An electron in a spherical shell with a metal core and a Robin wall: local-energy bounds

In effective atomic units, H = −½∇² − 0.5/(r² − 1) acts in the 3D continuum region 1 < r < 2, with ψ = 0 at r = 1 and ∂ψ/∂r = −0.25ψ at r = 2. The potential is the attraction to the electron's image in a grounded metal core. Bound E, the lowest level with ℓ = 2, from both sides. Levels are counted within that sector.

Bounds are rounded outwards (lower ones down, upper ones up). Gaps come from the printed numbers.

Put r = 1 + x and write the radial function as f(x)/r. On 0 < x < 1,
  Hf = [−(2x + 5x² + 4x³ + x⁴)f″ − (1 − 10x − 5x²)f]/(4x + 10x² + 8x³ + 2x⁴).
The boundary conditions are f(0) = 0 and f′(1) = (1/4)f(1). If f > 0 inside, E lies between the extremes of the local energy e = Hf/f (Barta). For e to stay finite, f needs f″(0) = −½f′(0).

For f = a₀ + a₁x + a₂x² + a₃x³ that means a₀ = 0, a₁ + 4a₂ = 0 and a₀ − 3a₁ − 7a₂ − 11a₃ = 0, so f = 44x − 11x² − 5x³ = x(44 − 11x − 5x²). Then e = (621 + 353x + 37x² + 5x³)/(176 + 396x + 222x² − 50x³ − 62x⁴ − 10x⁵), which is least at x = 1 and greatest at x = 0, so 127/84 ≤ E ≤ 621/176.

Degree 6 allows:
  f = x(28 − 7x + 13x² − 25x³ + 14x⁴ − 3x⁵) = 28x − 7x² + 13x³ − 25x⁴ + 14x⁵ − 3x⁶,
  f′ = 28 − 14x + 39x² − 100x³ + 70x⁴ − 18x⁵,
  f″ = −14 + 78x − 300x² + 280x³ − 90x⁴,
  (4x + 10x² + 8x³ + 2x⁴)·Hf = 201x² + 323x³ + 762x⁴ − 297x⁵ − 352x⁶ + 120x⁷ + 75x⁸,
  e = (201 + 323x + 762x² − 297x³ − 352x⁴ + 120x⁵ + 75x⁶)/(112 + 252x + 206x² + 30x³ − 104x⁴ − 46x⁵ + 32x⁶ + 4x⁷ − 6x⁸).
Expand both polynomials in x^j(1 − x)^(8 − j):
j | numerator | denominator | ratio
0 | 201 | 112 | 1.795
1 | 1931 | 1148 | 1.682
2 | 8651 | 5106 | 1.694
3 | 22314 | 12830 | 1.739
4 | 34968 | 19796 | 1.766
5 | 33543 | 19050 | 1.761
6 | 19194 | 11088 | 1.731
7 | 6058 | 3560 | 1.702
8 | 832 | 480 | 1.733
The denominators are positive, so f has no other zero and e is a weighted mean of the ratios. Rows 1 and 0 prove 1.682 ≤ E ≤ 1.795. Subdivision sharpens that to 1.717 ≤ E ≤ 1.795, with e least near x = 0.18.

The next level in the sector is Δ ≈ 9.95 higher. Polynomials fitted to flatten e about a numerical solution's energy, checked exactly, give:
degree | lower | upper | gap/Δ | seconds
5 | 1.64 | 1.83 | 0.019 | 0.009
7 | 1.725 | 1.738 | 0.0013 | 0.02
9 | 1.73110 | 1.73178 | 6.8e-5 | 0.02
11 | 1.731418 | 1.731452 | 3.4e-6 | 0.02
14 | 1.73143479 | 1.73143511 | 3.2e-8 | 0.02

At E ≈ 1.7314 the eigenfunction's series begins x − 0.25x² + 0.485x³ − 1.09x⁴ + 1.15x⁵, and f/28 begins x − 0.25x² + 0.464x³ − 0.893x⁴ + 0.5x⁵. The printed f of degree 6 has ⟨r⟩ ≈ 1.718, against 1.719 for the eigenfunction (both uncertified). Its bounds are 0.0078 Δ apart, while its mean energy is only 3.3e-7 Δ above E (from unrounded values).

Local-energy bounds on the lowest level at four values of ℓ:
ℓ | lower | upper
0 | 0.6562 | 0.6563
1 | 1.0167 | 1.0168
2 | 1.7314 | 1.7315
3 | 2.7888 | 2.7889
So E lies above the lowest levels of ℓ = 0 and 1, and below every level of ℓ = 3.